Whole electrons as constraints: quintet MnS⁺ as its bond stretches, (10e, 9o)

The bond length is set to r = 2.07, 4.1, 5.2 and 6.6 Å. At each point H is the Coulomb Hamiltonian of 10 electrons in the 9 active orbitals of a ⁵A₂ CASSCF/def2-SVP solution, with 15 inner orbitals (9 a₁, 3 b₁, 3 b₂) kept full. The orbitals are instead those of ⁵B₁ at 2.07 Å. This finite model is defined by its integrals in double precision, and its lower bounds say nothing about the continuum.

The active orbitals are rotated to diagonalize their Löwdin population on one side of the bond, A (Mn), assigned to A if that exceeds ½, and made natural within each side. At 6.6 Å, A has orbitals 1, 2, 3, 4, 5 and 6 of these (C2v labels):
1 (a₁): Mn 4sσ
2 (a₁): Mn 3dσ
3 (a₁): Mn 3dδ
4 (a₂): Mn 3dδ
5 (b₁): Mn 3dπ
6 (b₂): Mn 3dπ
7 (a₁): S 3pσ
8 (b₁): S 3pπ
9 (b₂): S 3pπ

E(r) is H's lowest quintet eigenvalue, in millihartree (mEh) from −1546.855 hartree, and the stretching energy is E(6.6 Å) − E(2.07 Å). Do the density-matrix lower bounds share out fractions of an electron, and what does it buy to forbid that?

Energy bounds are rounded outwards (lower ones down, upper ones up). The gaps and percentages that follow come from the printed numbers, and are rounded up where marked ≤.

⟨H⟩ is linear in the one- and two-electron density matrices (the moments), so its minimum under conditions that every state obeys is a lower bound, here certified in interval arithmetic. The minimizing moments are called the optimum. With annihilators a, occupations n = a†a and their total N, ⟨B†B⟩ ≥ 0 for any linear combination B of monomials aa (D), a†a† (Q) or a†a (G). For aaa (T1) or a†aa (T2), the three-electron terms cancel in ⟨B†B + BB†⟩ ≥ 0. T2′ is ⟨B†B + CC†⟩ ≥ 0, where C is of type a†aa and B adds single annihilators to it. The moments are averaged over the quintet (Ψ's below, too), and obey the sum rules ⟨S²⟩ = 6 and ⟨X(N − 10)⟩ = 0 for X = 1 or a†a.

A count K, meaning a sum of occupations with integer coefficients, has integer eigenvalues, so ⟨(K − j)(K − j − 1)⟩ ≥ 0 for every whole j. This cut is linear in the moments. It says that if ⟨K⟩ has the fractional part f, then K's variance is at least f(1 − f), where G only asks for 0.

Full CI gives a numerically exact trial state Ψ, and a stretching energy of 12.604 mEh. Each lower bound below is followed by its gap to the trial energy, as a share of that. N_A counts the active electrons on A, and is listed by its mean and variance (rounded and uncertified). A ! marks a variance that no state could have.
r | E ≤ | N_A in Ψ | E ≥ by DQG | its N_A | E ≥ by DQG+T1+T2′ | its N_A
2.07 Å | 0.17 | 5.576, 0.364 | −31.2 (249%) | 5.670, 0.302 | −3.99 (33%) | 5.608, 0.348
4.1 Å | 6.197 | 6.009, 0.009 | 5.719 (3.8%) | 6.021, 0.012 ! | 6.187 (0.079%) | 6.009, 0.009
5.2 Å | 10.984 | 6.001, 0.001 | 8.61 (19%) | 6.073, 0.002 ! | 9.967 (8.1%) | 6.048, 0.001 !
6.6 Å | 12.774 | 6.000, 0.000 | 6.76 (48%) | 6.109, 0.000 ! | 8.69 (32%) | 6.090, 0.000 !
So at 6.6 Å, DQG and DQG+T1+T2′ share the charge between the sides as no state or mixture of states could.

At 6.6 Å, Ψ has the leading weights |111111211⟩ 1.00 (digits are occupations), and the mean occupations 1.00, 1.00, 1.00, 1.00, 1.00, 1.00, 2.00, 1.00, 1.00. The DQG optimum has 1.00, 1.02, 1.02, 1.02, 1.02, 1.02, 1.82, 1.04, 1.04. A search over coefficients 0 and ±1 now adds, at first one at a time, cuts that are violated by over 0.001 (n with no arrow counts both spins). Each line describes the optimum under the cuts above it, only the first few are shown, and a sum marked ≈ was taken before rounding. From DQG, each line's cut is the best of up to six tried, except an opening one for N_A.

From DQG, where E ≥ 6.76:
K = N_A = n₁ + n₂ + n₃ + n₄ + n₅ + n₆ has the mean 6.109 and the variance 0.000, below 0.109×0.891 = 0.097 (in Ψ, 6.000 and 0.000). Imposing ⟨(K − 6)(K − 7)⟩ ≥ 0 gives E ≥ 12.772, with 99.97% of the gap closed.

From DQG+T1+T2′, where E ≥ 8.69:
K = N_A = n₁ + n₂ + n₃ + n₄ + n₅ + n₆ has the mean 6.090 and the variance 0.000, below 0.090×0.910 = 0.082 (in Ψ, 6.000 and 0.000). Imposing ⟨(K − 6)(K − 7)⟩ ≥ 0 gives E ≥ 12.773, with 99.98% of the gap closed.

At 4.1 Å, the orbitals are 1 [Mn 4sσ, a₁], 2 [Mn 3dσ, a₁], 3 [Mn 3dπ, b₁], 4 [Mn 3dπ, b₂], 5 [Mn 3dδ, a₁], 6 [Mn 3dδ, a₂], 7 [S 3pσ, a₁], 8 [S 3pπ, b₁] and 9 [S 3pπ, b₂], with the first 6 on A. Ψ has the leading weights |111111211⟩ 0.991, |211111111⟩ 0.0090, and the mean occupations 1.01, 1.00, 1.00, 1.00, 1.00, 1.00, 1.99, 1.00, 1.00. The DQG optimum has 1.01, 1.00, 1.00, 1.00, 1.00, 1.00, 1.98, 1.00, 1.00.

From DQG, where E ≥ 5.719:
K = N_A = n₁ + n₂ + n₃ + n₄ + n₅ + n₆ has the mean 6.0206 and the variance 0.0123, below 0.0206×0.9794 = 0.0202 (in Ψ, 6.0090 and 0.0089). Imposing ⟨(K − 6)(K − 7)⟩ ≥ 0 gives E ≥ 5.910, with 40% of the gap closed.
K = n₂ + n₃ + n₄ − n₁ − n₇ has the mean 0.0024 and the variance 0.0007, below 0.0024×0.9976 = 0.0024 (in Ψ, 0.0000 and 0.0000). Imposing ⟨K(K − 1)⟩ ≥ 0 gives E ≥ 5.916, with 41% of the gap closed so far.
K = n₁ + n₃ + n₄ + n₇ − n₅ − n₆ has the mean 2.9980 and the variance 0.0005, below 0.9980×0.0020 = 0.0020 (in Ψ, 3.0000 and 0.0000). Imposing ⟨(K − 2)(K − 3)⟩ ≥ 0 gives E ≥ 5.919, with 42% of the gap closed so far.

The lower bounds after up to 52 such cuts each (at most 12 a round), with the share of each gap that the cut for N_A alone closes, and that all of them close (– if the search found none violated by over 0.001 at the start, or there was no gap):
r | DQG and cuts | N_A alone | all cuts | DQG+T1+T2′ and cuts | N_A alone | all cuts
2.07 Å | −29.1 (232%) | – | 6.7% | −3.74 (31%) | – | 6.0%
4.1 Å | 5.919 (2.2%) | 40% (E ≥ 5.910) | 42% | 6.187 (0.079%) | – | –
5.2 Å | 10.958 (0.21%) | 99% (E ≥ 10.958) | 99% | 10.982 (≤ 0.016%) | 99.8% (E ≥ 10.982) | 99.8%
6.6 Å | 12.772 (≤ 0.016%) | 99.97% (E ≥ 12.772) | 99.97% | 12.773 (≤ 0.0080%) | 99.98% (E ≥ 12.773) | 99.98%

At 6.6 Å, DQG with cuts (1.0 s, the whole search included) is tighter than DQG+T1+T2′ without (6.2 s). In this orbital space the stretching energy is at least 6.76 − 0.17 = 6.59 mEh by DQG, and at least 12.773 − 0.17 = 12.603 by DQG+T1+T2′ and cuts.